Boundary terms in a cluster bound for the t–J model on the two-leg ladder at n = 2/3

Spin-½ electrons move on an infinite one-dimensional lattice with sites A and B in each cell, and the operators c are projected so that no site is doubly occupied. Each cell's bonds, with the far end's cell offset in brackets, are of two types:
  α (legs): A–A(1), B–B(1)
  β (rungs): A–B
Each site has three bonds.

  H = Σ_bonds [−t T_ij + J(S_i·S_j − (1/4) n_i n_j)],

with T_ij = Σ_σ (c†_iσ c_jσ + h.c.), n_i = n_i↑ + n_i↓ and S_i the spin at i. Here t = 1 and J = 1. There are n = 2/3 electrons per site, or 4/3 per cell, and e is the ground-state energy per site.

Take the cluster A0 B0 A1 B1 A2 B2 A3, with sites numbered 1 to 7 in that order. Sites are named by position, so B1 is site B of cell 1. Which equalities between the means of equivalent operators raise its lower bound on e most, once the weights of H's own terms are optimized?

Bounds are rounded outwards (lower ones down, upper ones up). Gaps and percentages come from the printed numbers.

Averaging a ground state over the lattice's symmetries keeps its energy and gives equivalent terms equal means. All sites are equivalent. So if a cluster operator h has the same total coefficient, for each type of term, as one cell of H − μ Σ n_i, then 2e − (4/3)μ = ⟨h⟩, which is at least the lowest level λ of h over all sectors of particle number and Sᶻ. Each bound has its own best μ, and a cluster's means refer to a mixture of the lowest states of h with the right density. The cluster has the bonds α 13 24 35 46 57, β 12 34 56. Equal weights give
  h = −0.4(T_13 + T_24 + T_35 + T_46 + T_57) − (1/3)(T_12 + T_34 + T_56) + 0.4(S_1·S_3 + S_2·S_4 + S_3·S_5 + S_4·S_6 + S_5·S_7) − 0.1(n_1 n_3 + n_2 n_4 + n_3 n_5 + n_4 n_6 + n_5 n_7) + (1/3)(S_1·S_2 + S_3·S_4 + S_5·S_6) − (1/12)(n_1 n_2 + n_3 n_4 + n_5 n_6) − μ[(2/7)(n_1 + n_2 + n_3 + n_4 + n_5 + n_6 + n_7)],
and e ≥ −1.1100 at μ ≈ 0.01. The largest sector has 210 states. Some of the means that should agree are (uncertified)
  T_13 0.593, T_24 0.563, T_35 0.454, T_46 0.527, T_57 0.490;
  S_1·S_3 −0.122, S_2·S_4 −0.159, S_3·S_5 −0.110, S_4·S_6 −0.132, S_5·S_7 −0.287;
  n_1 n_3 0.306, n_2 n_4 0.332, n_3 n_5 0.373, n_4 n_6 0.360, n_5 n_7 0.467;
  T_12 0.431, T_34 0.425, T_56 0.326;
  S_1·S_2 −0.229, S_3·S_4 −0.083, S_5·S_6 −0.185;
  n_1 n_2 0.414, n_3 n_4 0.319, n_5 n_6 0.492;
  n_1 0.660, n_2 0.665, n_3 0.585, n_4 0.606, n_5 0.719, n_6 0.708, n_7 0.724.
The optimized weights, at μ = −0.06, round to
  h = −0.43 T_13 − 0.35 T_24 − 0.57 T_35 − 0.45 T_46 − 0.2 T_57 − 0.22 T_12 − 0.42 T_34 − 0.36 T_56 + 0.55 S_1·S_3 + 0.27 S_2·S_4 + 0.68 S_3·S_5 + 0.31 S_4·S_6 + 0.19 S_5·S_7 + 0.09 S_1·S_2 + 0.69 S_3·S_4 + 0.22 S_5·S_6 − 0.09 n_1 n_3 − 0.16 n_2 n_4 − 0.07 n_3 n_5 − 0.16 n_4 n_6 − 0.02 n_5 n_7 + 0.06 n_1 n_2 − 0.27 n_3 n_4 − 0.04 n_5 n_6 − 0.05 n_1 − 0.04 n_2 + 0.17 n_3 + 0.16 n_4 − 0.09 n_5 − 0.02 n_6 − 0.01 n_7.
With 0, 1, 2, … electrons the lowest levels are about 0.00, −0.98, −1.75, −1.99, −2.085, −2.086, −2.03, −1.85. The proved minimum gives e ≥ [−2.0863 − 0.06 × 4/3]/2 ≥ −1.0832. A separate certificate, not shown, has less rounded coefficients, and its own minimum over all particle numbers gives −1.0827.

Upper bounds come from trial states. Uncorrelated sites, filled at random, have energy −1/6. A Fermi sea with one fixed spin direction on each site in a quadrupled cell (a net spin of 0.21 per site, densities that differ by up to 0.53 on equivalent sites) gives e ≤ −0.6856. Matrix-product states of bond dimension 16, 40 and 100 give e ≤ −0.9976, −1.0104 and −1.0131. A gap is the distance from a lower bound to −1.0131, relative to the energy −1/6 + 1.0131 ≈ 0.8464 gained over the uncorrelated sites.

If operators F and G are equivalent in the lattice, a multiple of F − G may be added to h, and the best one forces ⟨F⟩ = ⟨G⟩. We write S_ij = ½ c†_i σ c_j + h.c. (σ being the Pauli matrices). For the five types of operator whose means disagree most, among simple ones on up to three orbitals, imposing just the most violated relation gives
  n_5 T_67 − n_1 T_23, with mean 0.088: e ≥ −1.0815;
  T_47 − T_16, with mean 0.075: e ≥ −1.0820;
  n_5 T_47 − n_4 T_16, with mean 0.071: e ≥ −1.0816;
  T_14 − T_23, with mean 0.070: e ≥ −1.0818;
  S_1·S_23 − S_5·S_67, with mean 0.065: e ≥ −1.0799.
Each step below makes such trials and keeps the best, reoptimizing all coefficients. An arrow is a translation, and ~ another symmetry.
step | F | G | their sites | ⟨F⟩, ⟨G⟩ before | both after | lower bound | its rise as a share of the starting gap
1 | S_1·S_23 | S_5·S_67 | A0 B0 A1 → A2 B2 A3 | −0.070, −0.135 | −0.101 | −1.0799 | 4.0%
2 | n_5 T_47 | n_4 T_16 | A2 B1 A3 ~ B1 A0 B2 | −0.118, −0.222 | −0.161 | −1.0786 | 1.9%
3 | n_7 T_36 | n_3 T_67 | A3 A1 B2 ~ A1 B2 A3 | 0.145, 0.058 | 0.107 | −1.0768 | 2.6%
4 | n_7 S_1·S_6 | n_1 S_4·S_7 | A3 A0 B2 ~ A0 B1 A3 | 0.051, 0.004 | 0.022 | −1.0737 | 4.5%
5 | n_6 T_24 | n_7 T_35 | B2 B0 B1 ~ A3 A1 A2 | 0.439, 0.394 | 0.408 | −1.0712 | 3.6%
6 | n_4 T_26 | n_3 T_15 | B1 B0 B2 ~ A1 A0 A2 | 0.171, 0.135 | 0.143 | −1.0709 | 0.4%
7 | n_4 T_16 | n_3 T_25 | B1 A0 B2 ~ A1 B0 A2 | −0.136, −0.168 | −0.148 | −1.0706 | 0.4%
8 | S_7·S_13 | S_1·S_57 | A3 A0 A1 ~ A0 A2 A3 | 0.036, 0.015 | 0.028 | −1.0700 | 0.9%
9 | S_6·S_47 | S_3·S_16 | B2 B1 A3 ~ A1 A0 B2 | −0.008, −0.027 | −0.020 | −1.0698 | 0.3%
10 | n_1 S_6·S_7 | n_7 S_1·S_4 | A0 B2 A3 ~ A3 A0 B1 | 0.011, −0.007 | 0.002 | −1.0694 | 0.6%
11 | T_47 | T_16 | B1 A3 ~ A0 B2 | −0.179, −0.206 | −0.187 | −1.0690 | 0.6%
12 | S_5·S_26 | S_1·S_26 | A2 B0 B2 ~ A0 B0 B2 | 0.024, 0.0003 | 0.014 | −1.0687 | 0.4%
13 | S_6·S_45 | S_3·S_14 | B2 B1 A2 ~ A1 A0 B1 | −0.082, −0.102 | −0.093 | −1.0683 | 0.6%
14 | S_7·S_35 | S_6·S_24 | A3 A1 A2 ~ B2 B0 B1 | −0.148, −0.168 | −0.153 | −1.0679 | 0.6%
15 | S_6·S_23 | S_3·S_67 | B2 B0 A1 ~ A1 B2 A3 | 0.003, −0.017 | −0.006 | −1.0674 | 0.7%

At step 4 the largest mismatch, 0.054 between n_4 T_26 and n_5 T_37, would have gained 0.0008, against 0.0031 for the one kept.

Optimizing the weights of H's terms imposes 24 relations and gives −1.0827. Whole families add to that:
family | more relations | lower bound | share of that gap closed
+ n_k n_i n_j | 25 | −1.0750 | 11%
+ S_i·S_j | 8 | −1.0769 | 8.3%
+ n_i n_j | 8 | −1.0792 | 5.0%
+ T_ij | 8 | −1.0794 | 4.7%
+ the families on up to two orbitals together | 24 | −1.0730 | 14%
The single families' largest mismatches at the optimized weights are n_1 n_2 n_5 0.248 against n_1 n_2 n_6 0.219; S_1·S_6 0.070 against S_4·S_7 0.016; n_2 n_3 0.435 against n_6 n_7 0.417; T_47 −0.170 against T_16 −0.245.

Result: −1.0674 ≤ e ≤ −1.0131, a gap of 6.4%. The lower bound comes from step 15, by a separate certificate that is not shown. The best mean-field energy found, −0.6856, is too high by 0.3275 to 0.3818.